Ising model on the ruby lattice, with J₁, J₂, Y and h

The infinite ruby lattice has sites (−1,−1), (2,−1), (1,1), (3,1), (−1,2), (1,3), repeated with periods (5,0) and (0,5), with metric R² = x² + xy + y². Each site has a spin σ = ±1, and H = Σ J σᵢσⱼ + Σ Y σᵢσⱼσₖσₗ − Σ h σᵢ, counting each pair once, with couplings labelled by symmetry class. Y acts on every image of the rectangle (2,−1), (4,−1), (1,1), (3,1) (1/2 per site).

class | R² | example | pairs per site
1 | 3 | (2,−1) to (1,1) | 1
2 | 4 | (1,1) to (3,1) | 1

Bound the ground-state energy per site, E₀, for (J₁, J₂, Y, h) = (4, 1, 1, 9), (−3, 1, 1, 1) and (4, −1, 1, 4).

With spatial averages M = ⟨σ⟩, C = ⟨σᵢσⱼ⟩ and U = ⟨σᵢσⱼσₖσₗ⟩, the energy per site is E = J₁C₁ + J₂C₂ + (1/2)YU − hM. An inequality that holds in every state of a small cluster can be averaged over all the cluster's symmetry images. That makes it a linear constraint on these moments in any configuration, periodic or not. Below, a, b, c, … are the values on a cluster's sites, in order, and brackets give the classes of their pairs. Each step adds a constraint that the last optimum violates, and minimizes E again. The steps were picked from a wider search, with the final certificate known.

For (4, 1, 1, 9), E = −9M + 4C₁ + C₂ + (1/2)U. Term by term, E ≥ −29/2 at the moments (M, C₁, C₂, U) = (1, −1, −1, −1).
On the pair a (2,−1), b (1,1) [in class 1], L₁ = ⟨(1−a)(1−b)⟩ = 1 − 2M + C₁ ≥ 0. It was −2 at the last optimum; now linear programming gives E ≥ −13/2 at (1, 1, −1, −1).
On (1,1), (3,1) [in class 2], L₂ = ⟨(1−a)(1−b)⟩ = 1 − 2M + C₂ ≥ 0. It was −2; now E ≥ −11/2 at (0, −1, −1, −1).
On the equilateral triangle a (1,1), b (3,1), c (1,3) [all pairs in class 2], ⟨(a+b+c)²⟩ = 3 + 6C₂ ≥ 1, as the sum is odd, so L₃ = 1 + 3C₂ ≥ 0. It was −2; now E ≥ −31/6 at (1/3, −1/3, −1/3, −1).
On the rectangle a (2,−1), b (4,−1), c (1,1), d (3,1), add these lines, whose means follow the arrows:
  ac + bd → 2C₁
  abcd → U
Over 2⁴ states the least sum is −1, so L₄ = 1 + 2C₁ + U ≥ 0. It was −2/3; now E ≥ −5 at (1/2, 0, 0, −1).
The certificate is E + 5 = (7/2)L₁ + L₂ + (1/4)L₄ + (1/4)(1 + U), in which no term is negative. From above, a search of periodic cells suggests σ = −1 only at (−1,−1), (1,3), (3,6), with periods (5,0), (−5,10) (12-site cell). Per cell 6 of 12 and 6 of 12 pairs are antiparallel, which matches the optimum, so E₀ = −5.
Relative to the ordering energy (a uniformly random configuration’s energy minus this one’s), 5, the gap went 190%, 30%, 10%, 3.3%, 0, and dropping one constraint reopens it to 130% (L₁), 17% (L₂) or 3.3% (L₄). For general couplings the multipliers are (h − 2J₂)/2 on L₁, J₂ on L₂, (2J₁ + 2J₂ − h)/4 on L₄ and (2Y + h − 2J₁ − 2J₂)/4 on (1 + U). Varying J₂ alone, the proof holds for 1/2 ≤ J₂ ≤ 3/2. Above 3/2 the structure is beaten by σ = −1 only at (−1,−1), (−1,2), (1,3), (3,6), with periods (5,0), (−5,10) (12-site cell), with moments (1/3, −1/3, −1/3, −1/3).

For (−3, 1, 1, 1), E = −M − 3C₁ + C₂ + (1/2)U. With L₁ to L₄, E ≥ −25/6 at (1/3, 1, −1/3, −1).
On the sites of L₄, add:
  −(ac + bd) → −2C₁
  abcd → U
Over 2⁴ states the least sum is −1, so L₅ = 1 − 2C₁ + U ≥ 0. It was −2; now E ≥ −19/6 at (1/3, 1, −1/3, 1).
The certificate is E + 19/6 = (1/2)L₂ + (1/6)L₃ + (1/2)L₅ + 2(1 − C₁). Take σ = −1 only where x − y ≡ 0 mod 3 (18-site cell). Per cell 0 of 18 and 12 of 18 pairs are antiparallel, which matches the optimum, so E₀ = −19/6.
Relative to the ordering energy, 19/6, the gap went 32%, 0, and dropping one constraint reopens it to 21% (L₂), 11% (L₃) or 32% (L₅). For general couplings the multipliers are h/2 on L₂, (2J₂ − h)/6 on L₃, Y/2 on L₅ and −J₁ − Y on (1 − C₁). Varying h alone, the proof holds for 0 ≤ h ≤ 2. Above 2 the structure is beaten by σ = +1 everywhere, with moments (1, 1, 1, 1).

For (4, −1, 1, 4), E = −4M + 4C₁ − C₂ + (1/2)U. With L₁ to L₅, E ≥ −9/2 at (0, −1, 1, 1).
The certificate is E + 9/2 = 2L₁ + (1/2)L₄ + (1 + C₁) + (1 − C₂). Take σ = −1 only where x ≡ 1, 3 mod 5 (6-site cell). Per cell 6 of 6 and 0 of 6 pairs are antiparallel, which matches the optimum, so E₀ = −9/2.
Relative to the ordering energy, 9/2, dropping one constraint reopens the gap to 89% (L₁) or 22% (L₄). As U = 1 + L₄ − 2(1 + C₁), and U ≤ 1 always, any configuration within ε of E₀ has 1 − 2ε ≤ U ≤ 1.

The searches whose results were kept took 0.4 s.